The mixture A₄B₃C₃ in a one-dimensional trap, with contact forces

Four bosons A of mass 1, three bosons B of mass 1 and three bosons C of mass 4 move in ℝ, each with p²/2m + ½mx² (ħ = ω = 1). A pair at distance r has V = 0.1δ(r) for AA, V = 0.4δ(r) for AB, V = 0.1δ(r) for AC, V = 0 for BB, V = −0.4δ(r) for BC and V = 0.1δ(r) for CC. E is the ground-state energy.

Bounds, including those on the pairs' levels, are rounded outwards (lower ones down, upper ones up). The gap and percentages come from the printed numbers.

The total mass is 4 + 3 + 12 = 19. Post's identity makes H − 1/2 a sum of pair terms ½wp² + ½kr² + V, with k = mm′/19 and w = (m + m′)²/(19mm′). For gδ(r) the lowest level is η√(wk), where 2Γ(¾ − η/2)/Γ(¼ − η/2) = −γ and γ = g/(w³k)^¼.
pair | number | k | w | √(wk) | γ | η | level ≥
AA | 6 | 1/19 | 4/19 | 0.10526 | 0.67175 | 0.79504 | 0.0836
AB | 12 | 1/19 | 4/19 | 0.10526 | 2.687 | 1.16173 | 0.1222
AC | 12 | 4/19 | 25/76 | 0.26316 | 0.33988 | 0.66838 | 0.1758
BB | 3 | 1/19 | 4/19 | 0.1053 | 0 | 0.5000 | 0.0526
BC | 9 | 4/19 | 25/76 | 0.2632 | −1.35953 | −0.8176 | −0.2152
CC | 3 | 16/19 | 4/19 | 0.42105 | 0.33588 | 0.66664 | 0.2806
So E ≥ 0.5 + 6 × 0.0836 + 12 × 0.1222 + 12 × 0.1758 + 3 × 0.0526 − 9 × 0.2152 + 3 × 0.2806 = 3.6404.

The internal kinetic energy of A₄, B₃ and C₃ can be reshared, since any normalized mix of pᵢ − P/N, pⱼ − P′/N′ and two species' relative momentum is conjugate to r, with P and P′ their total momenta. A share s from N bosons of total mass M gives like pairs w = 4s/M, and n unlike pairs √w = Σ√(s(N − 1)²/Mn) + √((M + M′)²/19MM′n). A gives 0.176 (was 4/19) to AA, 0.343 (was 3/19) to AB and 0.481 (was 12/19) to AC; B gives 0.085 (was 4/19) to AB, 0.028 (was 3/19) to BB and 0.887 (was 12/19) to BC; C gives 0.086 (was 4/19) to AC, 0.645 (was 3/19) to BC and 0.269 (was 12/19) to CC (80 ms to optimize).
pair | w, rounded down | √(wk) | γ | η | level ≥
AA | 0.176 × 1 ≥ 0.17600 | 0.09625 | 0.7683 | 0.8263 | 0.0795
AB | [√(0.343 × 3/16) + √(0.085 × 1/9) + √(49/2736)]² ≥ 0.23484 | 0.1112 | 2.4755 | 1.1408 | 0.1268
AC | [√(0.481 × 3/16) + √(0.086 × 1/36) + √(4/171)]² ≥ 0.25213 | 0.2304 | 0.4149 | 0.6999 | 0.1612
BB | 0.028 × 4/3 ≥ 0.037333 | 0.04433 | 0 | 0.5000 | 0.0221
BC | [√(0.887 × 4/27) + √(0.645 × 1/27) + √(25/684)]² ≥ 0.50160 | 0.3250 | −0.9908 | −0.3316 | −0.1078
CC | 0.269 × 1/3 ≥ 0.089666 | 0.2748 | 0.6371 | 0.7833 | 0.2152
Now E ≥ 0.5 + 6 × 0.0795 + 12 × 0.1268 + 12 × 0.1612 + 3 × 0.0221 − 9 × 0.1078 + 3 × 0.2152 = 4.1747.

From above take exp(−½Σar²), with a = 0.046 for AA, −0.0078 for AB, 0.16 for AC, 0.07 for BB, 0.43 for BC and 0.76 for CC. A pair has ⟨r²⟩ = (1/2)R and ⟨δ⟩ = 1/√(πR), where R is its resistance in a network of conductances a. Modes within A have stiffness 4 × 0.046 − 3 × 0.0078 + 3 × 0.16 = 0.6406, within B have stiffness −4 × 0.0078 + 3 × 0.07 + 3 × 0.43 = 1.4688 and within C have stiffness 4 × 0.16 + 3 × 0.43 + 3 × 0.76 = 4.21. Energies are rounded up.
pair | R | (1/4)a(1/m + 1/m′) | (1/4)kR | ⟨V⟩ | all such pairs
AA | 2/0.6406 ≈ 3.122 | 0.0230 | 0.0411 | 0.0320 | 0.5766
AB | (3/4)/0.6406 + (2/3)/1.4688 + 1/1.190 ≈ 2.465 | −0.0039 | 0.0325 | 0.1438 | 2.0688
AC | (3/4)/0.6406 + (2/3)/4.21 + 1/1.824 ≈ 1.8774 | 0.0500 | 0.0989 | 0.0412 | 2.2812
BB | 2/1.4688 ≈ 1.362 | 0.0350 | 0.0180 | 0 | 0.1590
BC | (2/3)/1.4688 + (2/3)/4.21 + 1/3.7716 ≈ 0.8774 | 0.1344 | 0.0462 | −0.2409 | −0.5427
CC | 2/4.21 ≈ 0.4751 | 0.0950 | 0.1001 | 0.0819 | 0.8310
With the centre of mass, E ≤ 5.8739.

So 4.1747 ≤ E ≤ 5.8739. The gap 1.6992 is 35% of the trial state's Σ|⟨V⟩| = 4.83, and resharing closed 24% of Post's. Gaussians of the unrounded widths overshoot the reshared levels by totals of 0.0461 for AA, 0.8798 for AB, 0.1497 for AC, 0.0083 for BB, 0.5042 for BC and 0.0420 for CC, leaving 0.0691 for the trial state's extra kinetic energy and rounding. Whether E is above the free 5 stays open.

Changing only AB gives:
V for AB | A's share to AB | Post | reshared | upper
−0.4δ(r) | 0.789 | −2.344 | 0.170 | 1.771
0.2δ(r) | 0.241 | 3.402 | 3.937 | 4.969
0.8δ(r) | 0.455 | 3.826 | 4.402 | 7.494